Sums of squares for a spin-½ chain with XYY, YYX, XX and Z terms

Each site n ∈ ℤ has a spin ½, with Pauli matrices Xₙ, Yₙ, Zₙ, and

H = Σₙ [XₙYₙ₊₁Yₙ₊₂ + YₙYₙ₊₁Xₙ₊₂ + 0.5 XₙXₙ₊₁ − 0.25 Zₙ].

Bound the ground-state energy per site, e, by writing H as a constant plus squares.

Bounds are rounded outwards (lower ones down, upper ones up). Gaps come from the printed numbers, unless stated otherwise.

Term by term, e ≥ −2.75. Anticommuting terms do better, with a term shared among its translates where that helps: (0.5X₁Y₂Y₃ + 0.5X₃Y₄Y₅ + 0.5X₃X₄ − 0.25Z₃)² = 0.8125 and ((1/3)Y₁Y₂X₃ + (1/3)Y₂Y₃X₄ + (1/3)Y₃Y₄X₅)² = 1/3, so e ≥ −√0.8125 − √(1/3) ≥ −1.479.

A square A†A has a nonnegative mean, and a Pauli string's lies in [−1, 1]. Write ≃ for equality once summed over translates.
A = 12 − 3Z₃ − 2iZ₁Y₂ + 4X₂X₃ + iZ₂Y₃ + 6Y₁Y₂X₃ + 5Y₂Y₃X₄ + 6Y₃Y₄X₅ has A†A = 271 − 72Z₃ + 96X₂X₃ − 6Z₂X₃ + 24X₁X₃ − 10X₂X₄ + 144Y₁Y₂X₃ + 16Z₁Z₂X₃ + 120Y₂Y₃X₄ − 40Z₂Z₃X₄ + 144Y₃Y₄X₅ ≃ 271 − 72Z₁ + 96X₁X₂ − 6Z₁X₂ + 14X₁X₃ + 408Y₁Y₂X₃ − 24Z₁Z₂X₃.
B = 6 + 4X₁X₂ + 2iZ₁Y₂ − X₂X₃ − 5iY₂Z₃ + Y₁Y₂X₃ + 2X₂Y₃Y₄ + 5Y₂Y₃X₄ has B†B = 112 + 48X₁X₂ − 12X₂X₃ + 50X₃X₄ − 12X₁X₃ − 10Y₁Y₃ − 20Z₁Z₃ + 20Z₂Z₄ + 40X₁Z₂Z₃ + 12Y₁Y₂X₃ − 4Z₁Z₂X₃ + 24X₂Y₃Y₄ + 60Y₂Y₃X₄ + 10Z₂Z₃X₄ + 16X₁Y₃Y₄ + 4Y₁Z₂Z₃Y₄ − 8Z₁Z₂Y₃Y₄ ≃ 112 + 86X₁X₂ − 12X₁X₃ − 10Y₁Y₃ + 24X₁Y₂Y₃ + 40X₁Z₂Z₃ + 72Y₁Y₂X₃ + 6Z₁Z₂X₃ + 16X₁Y₃Y₄ + 4Y₁Z₂Z₃Y₄ − 8Z₁Z₂Y₃Y₄.
C = 10 − Z₃ + 2iZ₁Y₂ − X₂X₃ − 2iZ₂Y₃ + 3X₃X₄ + 7X₁Y₂Y₃ + 5X₂Y₃Y₄ + 5X₃Y₄Y₅ has C†C = 218 − 20Z₃ + 28X₁X₂ − 20X₂X₃ + 4Z₂X₃ + 60X₃X₄ + 28Y₁Y₃ − 6X₂X₄ − 20Y₂Y₄ + 140X₁Y₂Y₃ + 14X₁Z₂Z₃ + 4Z₁Z₂X₃ + 100X₂Y₃Y₄ − 30X₂Z₃Z₄ + 12Z₂Z₃X₄ + 100X₃Y₄Y₅ − 10X₂Y₄Y₅ − 20Z₁Z₂Y₃Y₄ + 20Z₂Z₃Y₄Y₅ ≃ 218 − 20Z₁ + 68X₁X₂ + 4Z₁X₂ − 6X₁X₃ + 8Y₁Y₃ + 340X₁Y₂Y₃ − 16X₁Z₂Z₃ + 16Z₁Z₂X₃ − 10X₁Y₃Y₄.
The summand of H is then ≃ 0.00227 A†A + 0.001 B†B + 0.00287 C†C − 1.35283 − 0.02916 Z₁ + 0.00092 X₁X₂ + 0.00214 Z₁X₂ − 0.00256 X₁X₃ − 0.01296 Y₁Y₃ + 0.0002 X₁Y₂Y₃ + 0.00592 X₁Z₂Z₃ + 0.00184 Y₁Y₂X₃ + 0.00256 Z₁Z₂X₃ + 0.0127 X₁Y₃Y₄ − 0.004 Y₁Z₂Z₃Y₄ + 0.008 Z₁Z₂Y₃Y₄, so e ≥ −1.43579, after subtracting the sizes of the leftover strings.

Matrix-product states of bond dimension χ give e ≤ −1.050 (χ = 2), −1.151 (χ = 4), −1.169 (χ = 8) and −1.171 (χ = 16 to 32). From its unrounded means, the best has ⟨A†A⟩ = 36.6, ⟨B†B⟩ = 28 and ⟨C†C⟩ = 27.6. With their weights these contribute 0.083 + 0.028 + 0.079 = 0.190 to its excess of about 0.265 over −1.43579, and the leftover strings the rest. The best product state found has −0.856, which puts the correlation energy at about 0.315. Gaps to −1.171 below are fractions of that.

A semidefinite program finds the best squares built from all strings, of limited length, in a window of sites, with leftover terms of H bounded by their size:

most factors | most sites spanned | window | strings | e ≥ | gap | time
1 | 1 | 4 | 13 | −2.543 | 436% | 0.02 s
1 | 1 | 12 | 37 | −2.539 | 434% | 0.02 s
2 | 2 | 4 | 40 | −1.605 | 138% | 0.02 s
2 | 2 | 10 | 112 | −1.579 | 130% | 0.3 s
2 | 3 | 6 | 100 | −1.405 | 74% | 0.2 s
3 | 3 | 4 | 112 | −1.542 | 118% | 0.1 s
3 | 3 | 6 | 208 | −1.276 | 33% | 2 s
2 | 3 | 10 | 184 | −1.390 | 70% | 2 s

So −1.276 ≤ e ≤ −1.171. The lower bound comes from the row (3, 3, 6), by a separate certificate that is not printed. The row (2, 3, 6) falls from −1.405 to −1.491 when the squares may not use Yₙ anywhere, −1.441 without YₙXₙ₊₁, −1.441 without XₙYₙ₊₁, −1.437 without YₙXₙ₊₂, −1.437 without XₙYₙ₊₂, −1.427 without XₙZₙ₊₁ and −1.427 without ZₙXₙ₊₁. Dropping YₙZₙ₊₁ alone widens its unrounded gap by under 2%. Other strings, which it uses no more than these, were not tested.

uncertified mean | best row's optimum | trial state
XₙYₙ₊₁Yₙ₊₂ | −0.538 | −0.467
YₙYₙ₊₁Xₙ₊₂ | −0.538 | −0.467
XₙXₙ₊₁ | −0.332 | −0.340
Zₙ | 0.135 | 0.274
ZₙXₙ₊₁ | −0.032 | −0.144
XₙXₙ₊₂ | 0.046 | 0.084
YₙYₙ₊₂ | −0.087 | −0.061
XₙZₙ₊₁Zₙ₊₂ | −0.240 | −0.260
ZₙZₙ₊₁Xₙ₊₂ | −0.240 | −0.260